Temple's inequality by Wick ordering in two dimensions

(a) A particle in two dimensions has H = −∇² + V with V = x⁴/10 + y⁴/5 − xy²/10 + 4x² + 4y² (ħ²/2m = 1). E₀ is its lowest energy. Enclose E₀ from the mean and variance of H in a Gaussian.
(b) As in (a), with V = x⁴/10 + y⁴/2 − xy²/10 + 4x² + 4y².
(c) As in (a), with V = x⁴/10 + 2y⁴ − xy²/10 + 4x² + 4y².

Bounds are rounded outwards (lower ones down, upper ones up), and energy variances are rounded up. Gaps and percentages come from the rounded numbers as printed.

(a) The ground state is unchanged by every reversal of coordinates that keeps V; let E₁ be the next such level. With V₀ = 4x² + 4y²,
  V − V₀ = (1/10)(x² − 5/3)² + (1/5)(y² − x/4)² + 77x²/240 − 5/18
V₀'s first such excited state is the one that grows as x times its Gaussian, at 2 + 2 + 4 = 8, so E₁ ≥ 8 − 5/18 > 77/10 = ρ. If E₁ ≥ ρ, then (H − E₀)(H − ρ) ≥ 0, so a state of mean energy η < ρ and variance σ² gives Temple's bounds η − σ²/(ρ − η) ≤ E₀ ≤ η.

If a Gaussian φ² gives x the variance α, the Wick powers :x²: = x² − α, :x³: = x³ − 3αx and :x⁴: = x⁴ − 6αx² + 3α² are orthogonal, with ⟨(:xⁿ:)²⟩ = n!αⁿ. Mixed powers are their products. In them, the constant term of Hφ/φ is η and the rest gives σ².

Take φ = e^(−x² − y²), with variances (1/4, 1/4). Then
  Hφ/φ = x⁴/10 + y⁴/5 − xy²/10 + 4
    = (1/10):x⁴: + (1/5):y⁴: − (1/10):xy²: + (3/20):x²: + (3/10):y²: − (1/40):x: + 649/160
  σ² = (1/10)²(3/32) + (1/5)²(3/32) + (1/10)²(1/32) + (3/20)²(1/8) + (3/10)²(1/8) + (1/40)²(1/4) ≤ 0.0193
with 58% of that from :y²:. So η = 649/160 and E₀ ≥ 649/160 − 0.0193/(77/10 − 649/160) > 4.0509.

So 4.0509 ≤ E₀ ≤ 4.0563, a gap of 0.13% of the zero-point energy. Numerically (uncertified) E₀ ≈ 4.05430. On the same scale the lower bound misses it by 0.084%, and the upper by 0.049%.

(b) With V₀ = 4x² + 4y²,
  V − V₀ = (1/10)(x² − 5/3)² + (1/2)(y² − x/10)² + 197x²/600 − 5/18
V₀'s first such excited state is the one that grows as x times its Gaussian, at 2 + 2 + 4 = 8, so E₁ ≥ 8 − 5/18 > 77/10 = ρ.

Take φ = e^(−x² − y²), with variances (1/4, 1/4). Then
  Hφ/φ = x⁴/10 + y⁴/2 − xy²/10 + 4
    = (1/10):x⁴: + (1/2):y⁴: − (1/10):xy²: + (3/20):x²: + (3/4):y²: − (1/40):x: + 329/80
  σ² = (1/10)²(3/32) + (1/2)²(3/32) + (1/10)²(1/32) + (3/20)²(1/8) + (3/4)²(1/8) + (1/40)²(1/4) ≤ 0.098
with 72% of that from :y²:. So η = 329/80 and E₀ ≥ 329/80 − 0.098/(77/10 − 329/80) = 66997/16400 > 4.0851.

Take φ = e^(−x² − 13y²/12), with variances (1/4, 3/13). Then
  Hφ/φ = x⁴/10 + y⁴/2 − xy²/10 − 25y²/36 + 25/6
    = (1/10):x⁴: + (1/2):y⁴: − (1/10):xy²: + (3/20):x²: − (1/468):y²: − (3/130):x: + 333001/81120
  σ² = (1/10)²(3/32) + (1/2)²(1944/28561) + (1/10)²(9/338) + (3/20)²(1/8) + (1/468)²(18/169) + (3/130)²(1/4) ≤ 0.0212
with 80% of that from :y⁴:. So η = 333001/81120 and E₀ ≥ 333001/81120 − 0.0212/(77/10 − 333001/81120) > 4.0991.

So 4.0991 ≤ E₀ ≤ 4.1051, a gap of 0.15% of the zero-point energy. Numerically (uncertified) E₀ ≈ 4.10370. On the same scale the lower bounds 4.0851 and 4.0991 miss it by 0.45% and 0.11%, and the upper bounds 4.1125 and 4.1051 by 0.21% and 0.034%.

(c) With V₀ = 4x² + 4y²,
  V − V₀ = (1/10)(x² − 5y²/4 − 5/4)² + (59/32)(y² − 8x/295 − 9/59)² + x²y²/4 + (1467/5900)(x − 5/163)² + y²/4 − 65/326
V₀'s first such excited state is the one that grows as x times its Gaussian, at 2 + 2 + 4 = 8, so E₁ ≥ 8 − 65/326 > 39/5 = ρ.

Take φ = e^(−x² − 3y²/2), with variances (1/4, 1/6). Then
  Hφ/φ = x⁴/10 + 2y⁴ − xy²/10 − 5y² + 5
    = (1/10):x⁴: + 2:y⁴: − (1/10):xy²: + (3/20):x²: − 3:y²: − (1/60):x: + 2089/480
  σ² = (1/10)²(3/32) + 2²(1/54) + (1/10)²(1/72) + (3/20)²(1/8) + 3²(1/18) + (1/60)²(1/4) ≤ 0.579
with 86% of that from :y²:. So η = 2089/480 and E₀ ≥ 2089/480 − 0.579/(39/5 − 2089/480) > 4.184.

Take φ = e^(−x² − 5y²/4), with variances (1/4, 1/5). Then
  Hφ/φ = x⁴/10 + 2y⁴ − xy²/10 − 9y²/4 + 9/2
    = (1/10):x⁴: + 2:y⁴: − (1/10):xy²: + (3/20):x²: + (3/20):y²: − (1/50):x: + 3447/800
  σ² = (1/10)²(3/32) + 2²(24/625) + (1/10)²(1/50) + (3/20)²(1/8) + (3/20)²(2/25) + (1/50)²(1/4) ≤ 0.16
with 96% of that from :y⁴:. So η = 3447/800 and E₀ ≥ 3447/800 − 0.16/(39/5 − 3447/800) > 4.262.

So 4.262 ≤ E₀ ≤ 4.309, a gap of 1.1% of the zero-point energy. Numerically (uncertified) E₀ ≈ 4.3021. On the same scale the lower bounds 4.184 and 4.262 miss it by 2.7% and 0.93%, and the upper bounds 4.353 and 4.309 by 1.2% and 0.16%.